Weighted clusters for the spin-1/2 Heisenberg model on the simplex-decorated hyperoctagon lattice, J = (1, 0.8)

Spins 1/2 sit on the infinite hyperoctagon lattice with every site replaced by a fully connected group of sites, one for each of its bonds. Its 3D cell has twelve sites (A1 to A12), and A11(0,0,1) is A11 shifted by (0,0,1) cells. Each cell's 18 bonds form two symmetry classes:
class 1, J₁ = 1: A1–A9, A1–A11, A2–A3, A2–A4, A3–A4, A5–A7, A5–A8, A6–A10, A6–A12, A7–A8, A9–A11, A10–A12 (making triangles)
class 2, J₂ = 0.8: A1–A2, A3–A5, A4–A6, A7–A11(0,0,1), A8–A10(−1,0,0), A9–A12(0,1,0) (making dimers)
H = Σ J Sᵢ·Sⱼ counts each bond once, with ħ = 1. Bound the ground-state energy per site, e.

Bounds are rounded outwards (lower ones down, upper ones up), and a tiny safety margin can shift even round values. Unless stated otherwise, gaps and percentages come from the printed numbers.

Let c₁, c₂ be the means of ⟨S·S⟩ over each class. Then e = c₁ + 0.4 c₂. Adding angular momenta shows 2c₁ + c₂ ≥ −5/4 on a three-arm star (A1, A2, A9, A11) and 3c₁ ≥ −3/4 on a triangle (A1, A9, A11). Multiplying by 0.4 and 1/15 and summing gives e ≥ −0.5500.

Any state bounds e from above. These repeat a unit along the given cell vectors, perhaps with commuting or disjoint gates on top, so that interval arithmetic can evaluate them on the infinite lattice.
optimized unit | repeated by | e ≤
twelve unentangled spins | (1,0,0) (0,1,0) (0,0,1) | −0.225 + 10⁻⁶
twelve spins with 18 commuting gates exp(−iθSᶻSᶻ), one a bond, in local axes | (1,0,0) (0,1,0) (0,0,1) | −0.3553
two 12-site clusters | (1,1,2) (1,0,0) (0,1,0) | −0.3642
one 12-site cluster joined by three 4-site gates | (1,0,0) (0,1,0) (0,0,1) | −0.3870

For Anderson's cluster bound, spread one cell's total couplings, 12 for c₁ and 4.8 for c₂, over the matching terms in a cluster, to make an operator W. Averaged over its symmetry copies, ⟨W⟩ = 12e in the ground state, so e ≥ λ/12 for its lowest eigenvalue λ. The weights can be tuned, and other terms added with weights that cancel over equivalent places, since neither changes that average. These are six of 43 clusters tried with tuned weights, each the best trade-off of bound and simplicity in its size range, except IV, picked as a weaker contrast:
I, A1 with its three neighbours: A1, A2, A9, A11
II, A1 with its three neighbours and four further sites: A1, A2, A9, A11, A3, A4, A7(0,0,−1), A12(0,1,0)
III, A1 with its three neighbours and six further sites: A1, A2, A9, A11, A7(0,0,−1), A12(0,1,0), A8(0,0,−1), A10(0,1,0), A5(0,0,−1), A6(0,1,0)
IV, a class-2 bond with its four neighbours and four further sites: A1, A2, A3, A4, A9, A11, A5, A6, A7(0,0,−1), A12(0,1,0)
V, a class-1 triangle with its three neighbours and six further sites: A1, A9, A11, A2, A7(0,0,−1), A12(0,1,0), A3, A4, A5(0,0,−1), A6(0,1,0), A8(0,0,−1), A10(0,1,0)
VI, A1 with its three neighbours and ten further sites: A1, A2, A9, A11, A3, A4, A7(0,0,−1), A12(0,1,0), A8(0,0,−1), A10(0,1,0), A5(0,0,−1), A6(0,1,0), A5, A6

The table has certified lower bounds on e, with the number of free weights in brackets. The gap is from a row's best bound to the best trial state's energy, relative to that energy's magnitude, 0.3870.
cluster | sites | bonds by class | equal weights | tuned weights | added pair terms | added four-site terms | gap | seconds
I | 4 | 3+1 | −0.5501 | −0.4501 (1) | none free | none free | 16% | <0.1
II | 8 | 6+3 | −0.4745 | −0.4269 (4) | −0.4216 (8) | −0.4202 (31) | 8.6% | 0.3
III | 10 | 9+3 | −0.4906 | −0.4204 (5) | −0.4199 (14) | −0.4194 (116) | 8.4% | 1
IV | 10 | 6+5 | −0.4409 | −0.4268 (2) | −0.4215 (5) | −0.4195 (20) | 8.4% | 0.7
V | 12 | 12+3 | −0.5015 | −0.4196 (2) | −0.4196 (3) | −0.4194 (11) | 8.4% | 0.9
VI | 14 | 12+5 | −0.4690 | −0.4161 (8) | −0.4141 (32) | not run | 7.0% | 5
On VI, tuned weights close 65% of the gap from −0.4690 and added pair terms 2.4%.

Number the sites of VI from 1 to 14. Each row's terms share its weight evenly.
for | terms | equal weight | mean in a ground state of that W | tuned weight
c₁ | 1–3, 1–4 | 2 | −0.167 | 4.41
c₁ | 2–5, 2–6 | 2 | −0.167 | 2.01
c₁ | 3–4 | 1 | −0.144 | 1.96
c₁ | 5–6 | 1 | −0.144 | 0.55
c₁ | 7–9, 8–10 | 2 | 0.000 | 1.27
c₁ | 7–11, 8–12 | 2 | 0.000 | 1.27
c₁ | 9–11, 10–12 | 2 | −0.750 | 0.53
c₂ | 1–2 | 0.96 | −0.603 | 1.78
c₂ | 3–8, 4–7 | 1.92 | −0.676 | 2.78
c₂ | 5–13, 6–14 | 1.92 | −0.676 | 0.24
Equal weights let c₁ be −0.750 on 9–11 but 0.000 on the equivalent 7–9. Tuning gives these two terms the weights 0.27 and 0.64, and both means become −0.203 in a mixture of the tuned W's lowest states. For total Sᶻ = 0, 1, 2, 3, 4, W's lowest levels are −4.9932, −4.9930, −4.9381, −4.7252, −4.2035, and no other sector goes below the least of them. With these rounded weights, interval Cholesky factorization proves W ≥ −4.9933, so e ≥ −0.4162. The table's −0.4161 comes from a separate certificate, with the weights tuned to seven decimals.

That optimum still tells apart operators that the lattice makes equivalent. Added terms equalize the sets (a), (b) and (c) in turn, each the best of up to four tried, using eight of the 24 further free weights.
set | added terms | mean just before its turn | weight
(a) | S·S on 1–13, 1–14 | −0.111 | −0.04
(a) | S·S on 2–7, 2–8 | −0.113 | 0.1
(a) | S·S on 7–8 | −0.108 | 0.08
(a) | S·S on 13–14 | −0.203 | −0.14
(b) | S·S on 1–11, 1–12 | −0.024 | 0.12
(b) | S·S on 3–6, 4–5 | −0.048 | −0.01
(b) | S·S on 3–9, 4–10 | −0.084 | −0.11
(c) | S·S on 2–9, 2–10 | 0.038 | −0.13
(c) | S·S on 3–13, 4–14 | 0.059 | 0.03
(c) | S·S on 5–8, 6–7 | 0.056 | −0.01
(c) | S·S on 7–12, 8–11 | 0.080 | 0.11
The ten earlier weights are now 3.99, 2.34, 1.81, 0.87, 1.24, 1.24, 0.51, 1.82, 2.49, 0.49. With this rounding, W ≥ −4.9795, so e ≥ −0.4150, a gain of 0.0012. With unrounded weights, the three steps bring 52%, 30% and 18% of the gain. The table's −0.4141 comes from a separate certificate, with all 32 free weights tuned to seven decimals.

The best lower bound is the table's entry for VI with added pair terms, whose certificate isn't printed. So −0.4141 ≤ e ≤ −0.3870, which is 0.1620 to 0.1891 below the unentangled state's −0.225. Diagonalizing 12 sites with periods (1,0,0) (0,1,0) (0,0,1) gives an uncertified −0.4187, which the lower bound rules out for the infinite lattice.
uncertified mean | optimum of cluster VI | best trial state | difference × coefficient in e
c₁ | −0.2018 | −0.1825 | 0.0193
c₂ | −0.5308 | −0.5113 | 0.0078
The last column adds up to 0.0271, which is cluster VI's gap.

Retuning cluster V, without added terms, at other values of J₂ gives these bounds, beside its uncertified means:
J₂ | e ≥ | c₁ | c₂
0.2 | −0.2833 | −0.25 | −0.36
0.4 | −0.3229 | −0.24 | −0.43
0.6 | −0.3685 | −0.22 | −0.48
1 | −0.4757 | −0.18 | −0.58
1.2 | −0.5359 | −0.16 | −0.62
1.6 | −0.6650 | −0.13 | −0.67
Used as a trial state at another J₂, the original ground state has energy e + (0.5 c₂)(J₂ − 0.8), which can't be below that row's bound. Since e ≤ −0.3870, J₂ = 1.6 gives c₂ ≥ (−0.6650 + 0.3870)/0.4 ≥ −0.695 and J₂ = 0.2 gives c₂ ≤ (−0.2833 + 0.3870)/(−0.3) ≤ −0.345.